Density-matrix bounds for PSeP as the P1–Se bond stretches, (6e, 6o)

The model geometry is linear, with these bond lengths in Å: each P–Se 2.03. From there P1–Se is set to r = 1.7, 2.03, 2.4, 2.9, 3.5, 4.1 and 5.1 Å, the pieces moving rigidly. At each point H is the Coulomb Hamiltonian of 6 electrons in the 6 natural orbitals of a ¹A₁ CASSCF/cc-pVDZ solution, with 29 inner orbitals (16 a₁, 1 a₂, 6 b₁, 6 b₂) kept full. The orbitals are instead those of ¹B₂ at 5.1 Å. This finite model is defined by its integrals in double precision, and its lower bounds say nothing about the continuum.

Orbitals at 2.03 Å (C2v labels; main atomic weights):
1 (a₁): σ(P–Se); P 3p 55%, Se 4p 37%
2 (b₁), 3 (b₂): nonbonding π; P 3p 98%
4 (b₁), 5 (b₂): π*(P–Se); P 3p 74%, Se 4p 24%
6 (a₁): σ*(P–Se); P 3p 65%, Se 4s 23%, non-valence 11%

E(r) is H's lowest singlet eigenvalue, in millihartree (mEh) from −3081.137 hartree. The correlation energy will mean its depth below Φ, the closed-shell determinant of these orbitals with most weight in that state (or the lowest, where none has any). How do the lower bounds hold up along this path, and do MP2 or coupled cluster fall below them?

Energy bounds are rounded outwards (lower ones down, upper ones up), and MP2, CCSD and CCSD(T) energies towards E. The bounds' gaps, and the percentages that follow, come from the printed numbers, and are rounded up where marked ≤.

⟨H⟩ is linear in the one- and two-electron density matrices (the moments), so its minimum under conditions that every state obeys is a lower bound, here certified in interval arithmetic. The minimizing moments are called the optimum. With annihilators a, occupations n = a†a and their total N, ⟨B†B⟩ ≥ 0 for any linear combination B of monomials aa (D), a†a† (Q) or a†a (G). For aaa (T1) or a†aa (T2), the three-electron terms cancel in ⟨B†B + BB†⟩ ≥ 0. The moments are spin-invariant, and obey the sum rules ⟨X(N − 6)⟩ = ⟨XS_z⟩ = 0 for X = 1 or a†a.

Full CI gives the trial state Ψ, which is numerically exact, so the gaps below are the lower bounds' own slack.
r | state | natural occupations | weight of Φ | correlation energy | E ≤
1.7 Å | ¹A₁ | 1.97 1.89 1.89 0.11 0.11 0.03 | 0.89 | 88.6 | −9.421
2.03 Å | ¹A₁ | 1.96 1.82 1.82 0.18 0.18 0.04 | 0.82 | 119 | −119.183
2.4 Å | ¹A₁ | 1.94 1.71 1.71 0.29 0.29 0.06 | 0.72 | 153 | −97.98
2.9 Å | ¹A₁ | 1.83 1.55 1.55 0.42 0.42 0.22 | 0.57 | 183 | −48.28
3.5 Å | ¹A₁ | 1.97 1.14 1.12 0.88 0.86 0.03 | 0.31 | 157 | −46.226
4.1 Å | ¹A₁ | 1.97 1.04 1.02 0.98 0.96 0.03 | 0.26 | 175 | −48.402
5.1 Å | ¹B₂ | 1.97 1.01 1.00 1.00 0.99 0.03 | < 0.01 | 187 | −48.822
At 2.9 Å, 3.5 Å, 4.1 Å and 5.1 Å, Φ is a poor reference. It may lie well above the Hartree–Fock determinant, which would make the relative gaps there look smaller.

Lower bounds, with each gap as a share of the correlation energy:
r | DQ | DQG | DQG+T1 | DQG+T1+T2
1.7 Å | −473 (523%) | −14.17 (5.4%) | −12.77 (3.8%) | −10.394 (1.1%)
2.03 Å | −732 (515%) | −126.00 (5.7%) | −123.85 (3.9%) | −120.789 (1.3%)
2.4 Å | −878 (510%) | −108.33 (6.8%) | −104.73 (4.4%) | −100.55 (1.7%)
2.9 Å | −1093 (571%) | −64.06 (8.6%) | −57.72 (5.2%) | −52.07 (2.1%)
3.5 Å | −1296 (796%) | −49.02 (1.8%) | −46.300 (0.047%) | −46.249 (0.015%)
4.1 Å | −1365 (752%) | −50.74 (1.3%) | −48.424 (0.013%) | −48.407 (0.0029%)
5.1 Å | −1443 (746%) | −50.98 (1.2%) | −48.823 (≤ 0.00054%) | −48.823 (≤ 0.00054%)
mean seconds | 0.05 | 0.1 | 0.2 | 0.5

Next is the DQG optimum, uncertified. An eigenvalue is the least value of a condition's mean square over B with coefficients of norm 1 (– if above −10⁻⁵). At 3.5 Å, 4.1 Å and 5.1 Å another singlet is so close that the optimum may resemble a mixture of states.
r | DQG gap | largest difference from Ψ's occupations | T1 eigenvalue | T2 eigenvalue | gap closed by T1
1.7 Å | 4.749 | 0.012 | −0.011 | −0.015 | 29%
2.03 Å | 6.817 | 0.020 | −0.013 | −0.022 | 32%
2.4 Å | 10.35 | 0.0099 | −0.022 | −0.039 | 35%
2.9 Å | 15.78 | 0.041 | −0.051 | −0.056 | 40%
3.5 Å | 2.794 | 0.015 | −0.12 | −0.17 | 97%
4.1 Å | 2.338 | 0.011 | −0.12 | −0.19 | 99.1%
5.1 Å | 2.158 | 0.011 | −0.10 | −0.17 | 99.95%

At 2.03 Å, Ψ has the leading weights |222000⟩ 0.821, |202200⟩ 0.047, |220020⟩ 0.047 (digits are occupations of that point's natural orbitals, in order). The DQG optimum violates T2, for example on orbitals 3 [nonbonding π] and 4, 5 [π*(P–Se)]. Take B₁ = a†₄↑a₅↑a₃↑ and B₂ = a†₄↓a₅↑a₃↓ (braces are anticommutators).
rounded mean of | Ψ | DQG
{B₁†, B₁} = n₃↑(1−n₄↑)n₅↑ + (1−n₃↑)n₄↑(1−n₅↑) = n₄↑ − n₃↑n₄↑ + n₃↑n₅↑ − n₄↑n₅↑ | 0.013 | 0.012
{B₂†, B₂} = n₃↓(1−n₄↓)n₅↑ + (1−n₃↓)n₄↓(1−n₅↑) | 0.011 | 0.002
{B₁†, B₂} = −[n₅↑ + (1−n₅↑)]a†₃↑a†₄↓a₄↑a₃↓ = −a†₃↑a†₄↓a₄↑a₃↓ | −0.006 | −0.012
In the last column the cross term's size exceeds the Cauchy–Schwarz limit √(0.012×0.002) = 0.005. For B = B₁ + B₂, ⟨B†B + BB†⟩ = 0.012 + 0.002 − 2×0.012 = −0.010, against 0.012 in Ψ. Alone, this 2×2 block gives E ≥ −125.95, closing 0.7% of the gap.

That optimum also violates T1, for example on orbitals 2, 3 [nonbonding π] and 5 [π*(P–Se)]. Take B₁ = a₅↑a₃↑a₂↓ and B₂ = a₅↓a₃↑a₂↑.
rounded mean of | Ψ | DQG
{B₁†, B₁} = n₂↓n₃↑n₅↑ + (1−n₂↓)(1−n₃↑)(1−n₅↑) = 1 − n₂↓ − n₃↑ − n₅↑ + n₂↓n₃↑ + n₂↓n₅↑ + n₃↑n₅↑ | 0.011 | 0.012
{B₂†, B₂} = n₂↑n₃↑n₅↓ + (1−n₂↑)(1−n₃↑)(1−n₅↓) | 0.010 | 0.002
{B₁†, B₂} = [n₃↑ + (1−n₃↑)]a†₂↓a†₅↑a₅↓a₂↑ = a†₂↓a†₅↑a₅↓a₂↑ | 0.006 | 0.012
In the last column the cross term's size exceeds the Cauchy–Schwarz limit √(0.012×0.002) = 0.005. For B = B₁ − B₂, ⟨B†B + BB†⟩ = 0.012 + 0.002 − 2×0.012 = −0.010, against 0.009 in Ψ. Alone, this 2×2 block gives E ≥ −125.98, closing 0.3% of the gap.

At 2.9 Å, where the DQG gap is largest in mEh, Ψ has the leading weights |222000⟩ 0.566, |202200⟩ 0.083, |220020⟩ 0.083. The DQG optimum violates T1, for example on orbitals 1 [σ(P–Se)] and 4, 5 [π*(P–Se)]. For B = a₅↑a₄↑a₁↓, {B†, B} = n₁↓n₄↑n₅↑ + (1−n₁↓)(1−n₄↑)(1−n₅↑) = 1 − n₁↓ − n₄↑ − n₅↑ + n₁↓n₄↑ + n₁↓n₅↑ + n₄↑n₅↑ has the mean 0.038 in Ψ, but −0.015 in that optimum. Alone, this inequality gives E ≥ −63.99, closing 0.4% of the gap.

That optimum also violates T2, for example on orbitals 4, 5 [π*(P–Se)] and 6 [σ*(P1–Se)]. For B = a†₆↓a₅↑a₄↑, {B†, B} = n₄↑n₅↑(1−n₆↓) + (1−n₄↑)(1−n₅↑)n₆↓ = n₆↓ + n₄↑n₅↑ − n₄↑n₆↓ − n₅↑n₆↓ has the mean 0.044 in Ψ, but −0.014 in that optimum. Alone, this inequality gives E ≥ −64.04, closing 0.1% of the gap.

At 5.1 Å, Ψ has the leading weights |221100⟩ 0.378, |201120⟩ 0.372, |211110⟩ 0.235. The DQG optimum violates T1, for example on orbitals 2 [mixed π], 3 [P1 3pσ] and 5 [π*(P–Se)]. For B = a₅↑a₃↑a₂↓, {B†, B} = n₂↓n₃↑n₅↑ + (1−n₂↓)(1−n₃↑)(1−n₅↑) = 1 − n₂↓ − n₃↑ − n₅↑ + n₂↓n₃↑ + n₂↓n₅↑ + n₃↑n₅↑ has the mean 0.040 in Ψ, but −0.044 in that optimum. Alone, this inequality gains next to nothing.

MP2, CCSD (iterated from the CISD amplitudes) and CCSD(T) are floating-point values for the same H, on the restricted Hartree–Fock solution that Φ relaxes to. A value below a lower bound is marked with the first rung that shows it. A – means that the method was not run, the reference being too poor, or did not converge. Unmarked values lie above E.
r | HOMO–LUMO gap (hartree) | MP2 | CCSD | CCSD(T)
1.7 Å | 0.34 | −13.7 < DQG+T1 | −6.5 | −7.2
2.03 Å | 0.28 | −143.0 < DQG | −114.3 | −114.3
2.4 Å | 0.25 | −27.2 | −93.1 | −118.0 < DQG
2.9 Å | 0.17 | 12.0 | −35.6 | −46.0
3.5 Å | 0.12 | 20.8 | −46.01 | −46.153
4.1 Å | 0.10 | 11.6 | −48.313 | −48.371
5.1 Å | – | – | – | –
MP2 is below this H's exact energy at 1.7 Å and 2.03 Å, at 2.03 Å by at least −120.789 − (−143.0) = 22.211 mEh (19% of the correlation energy). CCSD(T) is below this H's exact energy at 2.4 Å, by at least −100.55 − (−118.0) = 17.45 mEh (11% of the correlation energy).

One point's lower bound and another's upper bound enclose E(5.1 Å) − E(2.03 Å), which the trial energies put at 70.361.
conditions | at least | at most | width over that
DQG | −50.98 − (−119.183) = 68.203 | −48.822 − (−126.00) = 77.178 | 13%
DQG+T1 | −48.823 − (−119.183) = 70.36 | −48.822 − (−123.85) = 75.028 | 6.6%
DQG+T1+T2 | −48.823 − (−119.183) = 70.36 | −48.822 − (−120.789) = 71.967 | 2.3%
DQG proves that 2.03 Å is the lowest of these points in this orbital space, whereas DQ cannot rule out 1.7 Å, 2.4 Å, 2.9 Å, 3.5 Å, 4.1 Å or 5.1 Å.